An exciton moving across a magnetic field

An electron and a hole with mass ratio m_h/m_e = 1.5 have pseudomomentum K = 2 across a field B = 1, which puts their guiding centres K/B = 2 apart. In units with reduced mass and Coulomb coupling 1, their relative motion has H = ½(p + A)² + 0.12(x − 2)² + 0.12y² − 1/r, with A = (−0.1y, 0.1x, 0). Enclose E, the lowest level with even parity under z → −z, in the 3D continuum.

Bounds, including intermediate ones, are rounded outwards (lower ones down, upper ones up). Gaps and percentages come from the printed numbers.

Expanded, H = H₀ − 1/r with H₀ = ½p² + 0.125ρ² − 0.48x + 0.1L_z + 0.48, where ρ² = x² + y². Its normal modes have Ω⁴ − 0.52Ω² + 0.0576 = 0, or Ω = 0.4 and 0.6, and motion along z is free. So its spectrum in the sector starts at E₀ = 0.5.

By the diamagnetic inequality, 0.43(p + A)² − 1/r ≥ −0.5/0.86. The rest of H is at least 0.1838, so E ≥ −0.3976. Giving 0.37p² to the attraction puts its level n = 1 at −0.5/0.74. Then H₀ − 0.37p² has Ω⁴ − 0.15Ω² + 0.003025 = 0, or Ω = 0.15495 and 0.35495; and a classical minimum of −0.064582, so it's at least 0.1903. Together, E ≥ −0.4854. From above, the trial function e^(−λr) with nℓ, m = 1s, 0 has ⟨H⟩ = 0.5λ² − λ + 0.48 + 0.25/λ², and λ = 1.3 gives E ≤ 0.1730.

To prove E ≥ ε, show that H − ε has no negative eigenvalue. For a share t of the kinetic energy, write H − ε = [t(p² + λ²)/2 − 1/r] + W. The bracket is diagonal in the Sturmians, which are Coulomb functions with the common exponent λ and ⟨1/r⟩ = 1. Its entries are tλn − 1, with n = radial nodes + ℓ + 1, so only the first few are negative. If W ≥ 0, then W ≥ WP(PWP)⁻¹PW for any projector P (Aronszajn), and with P on a few Sturmians that leaves a finite matrix. For one function φ, with w = ⟨s, Wφ⟩ on each Sturmian s, the determinant changes sign, so that one negative eigenvalue is lifted, if ⟨φ, Wφ⟩ + Σw²/(tλn − 1) < 0. Sturmians left out of a table have w = 0.

Take t = 0.43, λ = 1.5 and ε = −0.14. Then H₀ − 0.215p² has Ω⁴ − 0.305Ω² + 0.017556 = 0, or Ω = 0.27749 and 0.47749; and a classical minimum of −0.015577, so it's at least 0.36191. That is at least ε + tλ²/2 = 0.34375, so W ≥ 0. For the single Sturmian φ with nℓ, m = 1s, 0, which L_z annihilates,
  Wφ = [0.855/r − 0.505 + 0.125ρ² − 0.48x]φ.
The table has each operator's element between s and φ at λ = 1. By scaling, w is their sum with the weights −0.505/1.5 ≈ −0.33667, 0.125/1.5³ ≈ 0.037037 and −0.48/1.5² ≈ −0.21333, plus 0.855 for s = φ.
s (nℓ, m) | overlap | ρ² | x | w | tλn − 1 | w²/(tλn − 1)
1s, 0 | 1 | 2 | 0 | 0.5924 | −0.355 | −0.9886
2s, 0 | −√2/2 | −3√2 | 0 | 0.08093 | 0.29 | 0.02259
2p, 1 | 0 | 0 | −1 | 0.2133 | 0.29 | 0.1569
2p, −1 | 0 | 0 | 1 | −0.2133 | 0.29 | 0.1569
3s, 0 | 0 | 2√3 | 0 | 0.1283 | 0.935 | 0.01761
3p, 1 | 0 | 0 | 1/2 | −0.1067 | 0.935 | 0.01218
3p, −1 | 0 | 0 | −1/2 | 0.1067 | 0.935 | 0.01218
3d, 0 | 0 | −√6 | 0 | −0.09072 | 0.935 | 0.008802
4s, 0 | 0 | −1 | 0 | −0.03704 | 1.58 | 8.7e-4
4d, 0 | 0 | 1 | 0 | 0.03704 | 1.58 | 8.7e-4
The last column and ⟨φ, Wφ⟩ = 0.5924 add up to −0.0073 < 0. That lifts the bracket's only negative entry, so E ≥ −0.14.

A mixture φ = Σ c·s does better, at t = 0.46, λ = 1.3 and ε = −0.063. Then H₀ − 0.23p² has Ω⁴ − 0.29Ω² + 1/64 = 0, or Ω = 0.26742 and 0.46742; and a classical minimum of −0.017664, so it's at least 0.34975. That covers ε + tλ²/2 = 0.3257. With ⟨X⟩ for ⟨s, Xφ⟩ at λ = 1.3,
  w = ⟨s, Wφ⟩ = 0.702·n·c − 0.302⟨1⟩ + 0.125⟨ρ²⟩ − 0.48⟨x⟩ + 0.1⟨L_z⟩.
s (nℓ, m) | c | ⟨1⟩ | ⟨ρ²⟩ | ⟨x⟩ | ⟨L_z⟩ | w | tλn − 1 | w²/(tλn − 1)
1s, 0 | 8 | 6.1538 | 7.2827 | 1.1834 | 0 | 4.0999 | −0.402 | −41.814
2s, 0 | 0 | −4.35143 | −15.4489 | −2.51044 | 0 | 0.58803 | 0.196 | 1.7642
2p, 1 | −1 | −1.5385 | −5.4620 | −4.7337 | −1.5385 | 0.49620 | 0.196 | 1.2562
2p, −1 | 1 | 1.5385 | 5.4620 | 4.7337 | −1.5385 | −0.80390 | 0.196 | 3.2972
3s, 0 | 0 | 0 | 12.614 | 2.0498 | 0 | 0.59285 | 0.794 | 0.44266
3p, 1 | 0 | 0.769231 | 8.19299 | 2.36686 | 0.769231 | −0.26735 | 0.794 | 0.0900
3p, −1 | 0 | −0.769231 | −8.19299 | −2.36686 | 0.769231 | 0.42120 | 0.794 | 0.223
3d, 2 | 0 | 0 | 0 | 1.77515 | 0 | −0.85207 | 0.794 | 0.91439
3d, 0 | 0 | 0 | −8.9194 | −1.4494 | 0 | −0.41921 | 0.794 | 0.221
3d, −2 | 0 | 0 | 0 | 1.77515 | 0 | −0.85207 | 0.794 | 0.91439
4s, 0 | 0 | 0 | −3.6413 | −0.59172 | 0 | −0.17114 | 1.392 | 0.0210
4p, 1 | 0 | 0 | −5.1817 | 0 | 0 | −0.64771 | 1.392 | 0.301
4p, −1 | 0 | 0 | 5.1817 | 0 | 0 | 0.64771 | 1.392 | 0.301
4d, 2 | 0 | 0 | 0 | −0.72470 | 0 | 0.34786 | 1.392 | 0.0869
4d, 0 | 0 | 0 | 3.6413 | 0.59172 | 0 | 0.17114 | 1.392 | 0.0210
4d, −2 | 0 | 0 | 0 | −0.72470 | 0 | 0.34786 | 1.392 | 0.0869
4f, 1 | 0 | 0 | 2.8206 | 0 | 0 | 0.35258 | 1.392 | 0.0893
4f, −1 | 0 | 0 | −2.8206 | 0 | 0 | −0.35258 | 1.392 | 0.0893
5p, 1 | 0 | 0 | 1.2213 | 0 | 0 | 0.15266 | 1.99 | 0.0117
5p, −1 | 0 | 0 | −1.2213 | 0 | 0 | −0.15266 | 1.99 | 0.0117
5f, 1 | 0 | 0 | −0.99722 | 0 | 0 | −0.12465 | 1.99 | 0.00781
5f, −1 | 0 | 0 | 0.99722 | 0 | 0 | 0.12465 | 1.99 | 0.00781
Here Σ cw = 31.50 and the last column sums to −31.66. Their total is negative, so E ≥ −0.063.

Now P takes all Sturmians with n ≤ N. The upper bound is Rayleigh–Ritz's in the same shells, with its own λ, and both are checked in interval arithmetic.
N | functions | λ | t | lower | upper | gap/binding | seconds, given λ
1 | 1 | 1.5 | 0.43 | −0.14 | 0.18 | 0.61 | 0.03
2 | 4 | 1.3 | 0.47 | −0.052 | 0.019 | 0.14 | 0.04
3 | 10 | 1.5 | 0.37 | −0.037 | −0.009 | 0.054 | 0.03
5 | 35 | 1.5 | 0.365 | −0.0248 | −0.0217 | 0.0059 | 0.07
7 | 84 | 2 | 0.228 | −0.02349 | −0.02300 | 9.4e-4 | 0.2
10 | 220 | 2 | 0.228 | −0.023200 | −0.0231806 | 3.7e-5 | 0.7
14 | 560 | 2 | 0.228 | −0.02318731 | −0.02318685 | 8.8e-7 | 5
The binding energy obeys 0.52318685 ≤ E₀ − E ≤ 0.52318731, and relative gaps use its lower end. The earlier lower bounds fall short of the best upper one by 72% (diamagnetic inequality), 88% (shared kinetic energy), 22% (one-function projection) and 7.6% (mixture).

Perturbation theory from −1/2 adds 0.73 at first order, and −43/192 (ℓ = 0), −0.5184 (ℓ = 1) and −5/96 (ℓ = 2) at second order. Its total, −0.564, is below the best lower bound by 103% of the binding energy.

Keeping only the lowest angular momenta, at N = 10 and the same λ, with t searched afresh:
max ℓ | its weight in ψ at N = 14 (uncertified) | lower | upper
0 | 0.7693 | −0.17 | 0.16
1 | 0.1972 | −0.045 | 0.009
2 | 0.0256 | −0.0283 | −0.0149
3 | 0.0063 | −0.0247 | −0.0209
4 | 0.0013 | −0.02362 | −0.02256

The best Ritz function's moments (uncertified), with the first trial's in brackets, are ⟨1/r⟩ ≈ 0.892 (1.30), ⟨x²⟩ ≈ 1.74 (0.592), ⟨y²⟩ ≈ 0.663 (0.592), ⟨z²⟩ ≈ 1.19 (0.592), ⟨x⟩ ≈ 0.902 (0) and ⟨L_z⟩ ≈ −0.0890 (0).

Other levels, bounded the same way:
sector | level | lower | upper | level − E ≥ | ≤
odd in z | 1 | 0.3065 | 0.3097 | 0.3296 | 0.3329

The sector's lowest level of H + gx is concave in g, and its slope is the mean ⟨x⟩. So the chords between lower bounds at ±g and E ≤ −0.02318685 enclose that mean.
g | lower at g | lower at −g | mean ≥ | ≤
0.1 | 0.05031295 | −0.13655459 | 0.73 | 1.14
0.01 | −0.01435463 | −0.03241070 | 0.883 | 0.923
0.001 | −0.02228678 | −0.02409181 | 0.9000 | 0.9050
The exciton's velocity is dE/dK = 0.24·(2 − ⟨x⟩), so 0.2628 ≤ dE/dK ≤ 0.2640, against 0.48 without the field.